Bottom of the lowest band, from local energies, in a hexagonal lattice with plane group p6

A particle in the infinite continuum has H = −∇² + V, where

V = −0.3 C₁ − 0.1 C₂
C₁ = cos x + cos y + cos(x − y)
C₂ = cos(3x − y) + cos(2x − 3y) + cos(x + 2y)

The coordinates are the phases bᵢ·r of the cell's reciprocal basis, so ∇² = ∂x² + ∂x∂y + ∂y², with energies in units of ħ²b₁²/2m. Reciprocal vectors G = (h, j) have integer entries, and |G|² = h² + hj + j². Bound the least energy E₀, which is measured from V's mean.

Bounds are rounded outwards (lower ones down, upper ones up). Percentages come from the printed numbers.

Term by term, V ≥ v = −(0.3×3 + 0.1×3) = −1.2. To improve on E₀ ≥ −1.2, write H = (∇ + ∇S)†·(∇ + ∇S) + ε, with S real and periodic. Here ε = V + ∇²S − |∇S|² is the local energy of exp(−S). The first term is nonnegative and annihilates exp(−S), so min ε ≤ E₀ ≤ max ε (Barta).

Build S from C₁ and C₂. Each symmetrized wave C below has −∇²C = tC, so its coefficient in ∇Cᵢ·∇Cⱼ is that in CᵢCⱼ times (tᵢ + tⱼ − t)/2.

wave | t | size at most
C₁ | 1 | 3
C₂ | 7 | 3
C₃ = cos(2x − y) + cos(x − 2y) + cos(x + y) | 3 | 3
C₄ = cos 2x + cos 2y + cos(2x − 2y) | 4 | 3
C₅ = cos(3x − 2y) + cos(2x + y) + cos(x − 3y) | 7 | 3
C₆ = cos 3x + cos 3y + cos(3x − 3y) | 9 | 3
C₇ = cos(4x − 2y) + cos(2x − 4y) + cos(2x + 2y) | 12 | 3
C₈ = cos(4x − y) + cos(3x − 4y) + cos(x + 3y) | 13 | 3
C₉ = cos(5x − 4y) + cos(4x + y) + cos(x − 5y) | 21 | 3
C₁₀ = cos(6x − 2y) + cos(4x − 6y) + cos(2x + 4y) | 28 | 3

C₁² = 3/2 + C₁ + C₃ + (1/2) C₄, so |∇C₁|² = 3/2 + (1/2) C₁ − (1/2) C₃ − (1/2) C₄
C₁C₂ = (1/2) C₃ + (1/2) C₄ + (1/2) C₅ + (1/2) C₆ + (1/2) C₇ + (1/2) C₈, so ∇C₁·∇C₂ = (5/4) C₃ + C₄ + (1/4) C₅ − (1/4) C₆ − C₇ − (5/4) C₈
C₂² = 3/2 + C₂ + C₉ + (1/2) C₁₀, so |∇C₂|² = 21/2 + (7/2) C₂ − (7/2) C₉ − (7/2) C₁₀

For S = s₁C₁ + s₂C₂, ε has mean −1.5 s₁² − 10.5 s₂², and its terms include C₁ times −0.3 − s₁ − 0.5 s₁² and C₂ times −0.1 − 7 s₂ − 3.5 s₂².

The coefficients −0.3 and −1/70 would make ∇²S cancel V. Tuned for a term-by-term estimate, S = −0.25 C₁ − 0.014 C₂ gives
ε = −0.095808 − 0.08125 C₁ − 0.002686 C₂ + 0.0225 C₃ + 0.02425 C₄ − 0.00175 C₅ + 0.00175 C₆ + 0.007 C₇ + 0.00875 C₈ + 0.000686 C₉ + 0.000686 C₁₀.
The waves add up to at most 0.4540 in size, so E₀ ≥ −0.550.

Tuned for the true minimum, S = −0.27 C₁ − 0.011 C₂ gives
ε = −0.1106205 − 0.06645 C₁ − 0.0234235 C₂ + 0.029025 C₃ + 0.03051 C₄ − 0.001485 C₅ + 0.001485 C₆ + 0.00594 C₇ + 0.007425 C₈ + 0.0004235 C₉ + 0.0004235 C₁₀.
Subdivision proves −0.224 ≤ ε ≤ 0.08 everywhere.

Since min ε is concave in S, it can be maximized numerically, and then proved by subdivision. The listed waves join S in order of their terms' sizes in the last ε above. The shortfall is measured from the upper end of −0.16845065 ≤ E₀ ≤ −0.16845064, which Ritz's method and a Schur complement give in 453 fully symmetric functions (the ground state is positive, so it has that symmetry).

waves in S | rounded coefficients of C₁, C₂ | E₀ ≥ | relative shortfall | time
C₁ and C₂ | −0.27, −0.011 | −0.220 | 31% | 18 ms
+ C₃, C₄ | −0.31, −0.013 | −0.193 | 15% | 36 ms
+ C₅, C₇, C₈ | −0.32, −0.015 | −0.1744 | 3.5% | 76 ms
+ C₆, C₉, C₁₀ | −0.32, −0.015 | −0.1736 | 3.1% | 0.1 s
+ 10 more from the previous row's ε | −0.33, −0.016 | −0.16883 | 0.23% | 0.5 s
+ 20 more from the previous row's ε | −0.33, −0.016 | −0.1684583 | 0.0045% | 3.3 s

Second-order perturbation theory gives −0.3²×(3/2)/1 − 0.1²×(3/2)/7 ≈ −0.1371, which is provably too high, by about 19% of |E₀|.

Scale V by λ, and compare the first row's bound and relative shortfall with those of the Schur complement on the 6 functions of least t, which lowers λV among the rest to a floor proved afresh for each λ. Barta's bounds use the unrounded coefficients.

λ | E₀ at most | floor of λV | rounded coefficients in S | Barta | Schur
0.25 | −0.009199720 | −0.3 | −0.076, −0.0034 | −0.01465 (59%) | −0.009199735 (0.00016%)
1 | −0.16845064 | −1.2 | −0.27, −0.011 | −0.220 (31%) | −0.168470 (0.011%)
4 | −2.042 | −4.8 | −0.78, −0.019 | −2.095 (2.6%) | −2.055 (0.64%)
16 | −12.957 | −19.2 | −1.9, −0.03 | −12.982 (0.19%) | −14.9 (15%)

Barta's bound is the higher only at λ = 16.